Contact forces on a line: energy bounds for AAAAABB with masses 3 : 4

Particles on a continuous line, at zero total momentum, have H = Σpᵢ²/2mᵢ − Σgᵢⱼ δ(xᵢ − xⱼ), with ħ = 1, masses m_A = 3 and m_B = 4, and couplings g_AA = 0, g_AB = 4 and g_BB = 1. Like particles are bosons. Bound the bottom E of the spectrum of AAAAABB, and test its stability.

Bounds given as decimals are rounded outwards (lower ones down, upper ones up), and decimal values of ε down. Percentages come from the printed numbers.

Pairs. If the kinetic energy is shared out as Σaᵢⱼpᵢⱼ², with pᵢⱼ conjugate to xᵢ − xⱼ, each attractive pair contributes at least −g²/4a. With μ the reduced mass, the naive a = 1/(12μ) drops the pairs' overall motion, and Hall and Post's a = (mᵢ + mⱼ)/(2μΣm) does not. Their optimized version also mixes spectators' momenta into each pᵢⱼ (particles are numbered alphabetically). Percentages are gaps to the best upper bound, relative to its size.
The attractive pairs AB and BB get a = (7/144, 1/24) and E ≥ 10 × (−576/7) − 6 = −5802/7 (290%), or a = (49/552, 2/23) and E ≥ 10 × (−2208/49) − 23/8 ≥ −453.5 (113%). With p₁₆ = (p₁ − p₆)/2 − (12/55)(p₂ + p₃ + p₄ + p₅) − (3/22)p₇ and p₆₇ = (p₆ − p₇)/2, the shares can be a = (0.1614, 0.03651), rounded down, and E ≥ −254.7 (20%).

Orderings. Cut space into the orderings of the particles, and split each contact's g into shares y and y′ for the two orderings that meet there. In one ordering, give the particles numbers u that step up by y from left to right. Completing the squares |∂ᵢΨ + 2mᵢuᵢΨ|², with Σmu shifted to 0, absorbs those shares and leaves the energy ε = −2[Σmu² − (Σmu)²/Σm], so E ≥ min ε. One choice is y = g/2. Another is Barta's, 2mᵢuᵢ = −∂ᵢ ln ψ for ψ = exp(−Σκᵢⱼ|xᵢ − xⱼ|) with κ = μg, and then ε is ψ's local energy. Mirror images are counted together.
Here κ = 0 (AA), 48/7 (AB) and 2 (BB).
ordering | ε for y = g/2 | 2mu from ψ | its ε
AAAAABB | −1238/23 | −96/7, −96/7, −96/7, −96/7, −96/7, 226/7, 254/7 | −22129/49
AAAABAB | −5696/23 | −96/7, −96/7, −96/7, −96/7, 130/7, 0, 254/7 | −16321/49
AAAABBA | −2696/23 | −96/7, −96/7, −96/7, −96/7, 130/7, 158/7, 96/7 | −12913/49
AAABAAB | −5504/23 | −96/7, −96/7, −96/7, 34/7, 0, 0, 254/7 | −1831/7
AAABABA | −9152/23 | −96/7, −96/7, −96/7, 34/7, 0, 158/7, 96/7 | −9409/49
AAABBAA | −3425/23 | −96/7, −96/7, −96/7, 34/7, 62/7, 96/7, 96/7 | −8305/49
AABAAAB | −4736/23 | −96/7, −96/7, −62/7, 0, 0, 0, 254/7 | −11617/49
AABAABA | −7808/23 | −96/7, −96/7, −62/7, 0, 0, 158/7, 96/7 | −8209/49
AABABAA | −448 | −96/7, −96/7, −62/7, 0, 62/7, 96/7, 96/7 | −145
ABAAAAB | −3392/23 | −96/7, −158/7, 0, 0, 0, 0, 254/7 | −12721/49
ABAAABA | −256 | −96/7, −158/7, 0, 0, 0, 158/7, 96/7 | −9313/49
BAAAAAB | −64 | −254/7, 0, 0, 0, 0, 0, 254/7 | −16129/49
Halving is limited by AABABAA, where u = (0, 0, 2, 4, 6, 8, 8) and E ≥ −2[592 − 92²/23] = −448 (111%). Barta's choice is limited by AAAAABB, and gives E ≥ −22129/49 (113%).

Best shares. Maximizing min ε, with y + y′ ≥ g at each contact, is a convex problem, whose solution is rounded here. The last column compares its multipliers with the orderings' probabilities in the best one-term trial state, each rounded so that they add up to 1.
ordering | y | ε | probability
AAAAABB | 0, 0, 0, 0, 4.3, 0.5 | −217.1 | 0.054 / 0.033
AAAABAB | 0, 0, 0, 3.14, −0.3, 2.81 | −216.8 | 0.071 / 0.051
AAAABBA | 0, 0, 0, 3.61, 0.5, 1.19 | −217.7 | 0.110 / 0.102
AAABAAB | 0, 0, 2.13, 0.86, 0, 3.13 | −217.6 | 0.081 / 0.068
AAABABA | 0, 0, 2.46, 0.39, 1.98, 0.87 | −217.5 | 0.127 / 0.136
AAABBAA | 0, 0, 2.84, 0.5, 2.02, 0 | −217.2 | 0.144 / 0.168
AABAAAB | 0, 1.19, 1.87, 0, 0, 3.35 | −216.7 | 0.078 / 0.073
AABAABA | 0, 1.43, 1.54, 0, 2.31, 0.65 | −217.1 | 0.127 / 0.146
AABABAA | 0, 1.69, 1.16, 1.16, 1.69, 0 | −216.5 | 0.073 / 0.090
ABAAAAB | 0.32, 2.81, 0, 0, 0, 3.52 | −217.4 | 0.064 / 0.059
ABAAABA | 0.48, 2.57, 0, 0, 2.57, 0.48 | −217.4 | 0.053 / 0.059
BAAAAAB | 3.68, 0, 0, 0, 0, 3.68 | −216.7 | 0.018 / 0.015
So E ≥ −217.7, and with six decimals in y, E ≥ −217.2 (2.2%, 0.1 s).

Upper bounds. The state exp(−Σ c × gap between neighbours) is continuous if each rate c depends only on the two groups that the gap separates, and an ordering then has weight Π1/c, as does its mirror image.
Barta's ψ has c = 96/7 (A|AAAABB), 254/7 (B|AAAAAB), 192/7 (AA|AAABB), 254/7 (AB|AAAAB), 480/7 (BB|AAAAA), 288/7 (AAA|AABB), 254/7 (AAB|AAAB) and 384/7 (ABB|AAAA), and the weighted mean of its ε gives E ≤ −206.4. Rates (16, 32, 30, 37, 58, 42, 39, 52) give −211.6, and a sum of six such terms gives −212.5 (11 s).

Result. The same method bounds the fragments, whose energies are the break-up thresholds. For the whole cluster, −217.2 ≤ E ≤ −212.5. The thresholds obey E(AAAABB) ≥ −167.4, E(AAABB) + E(AA) ≥ −119.9, E(AAAAAB) ≥ −78.6 and E(AABB) + E(AAA) ≥ −75.3, and the rest are no lower than the last, so AAAAABB is stable by at least 45.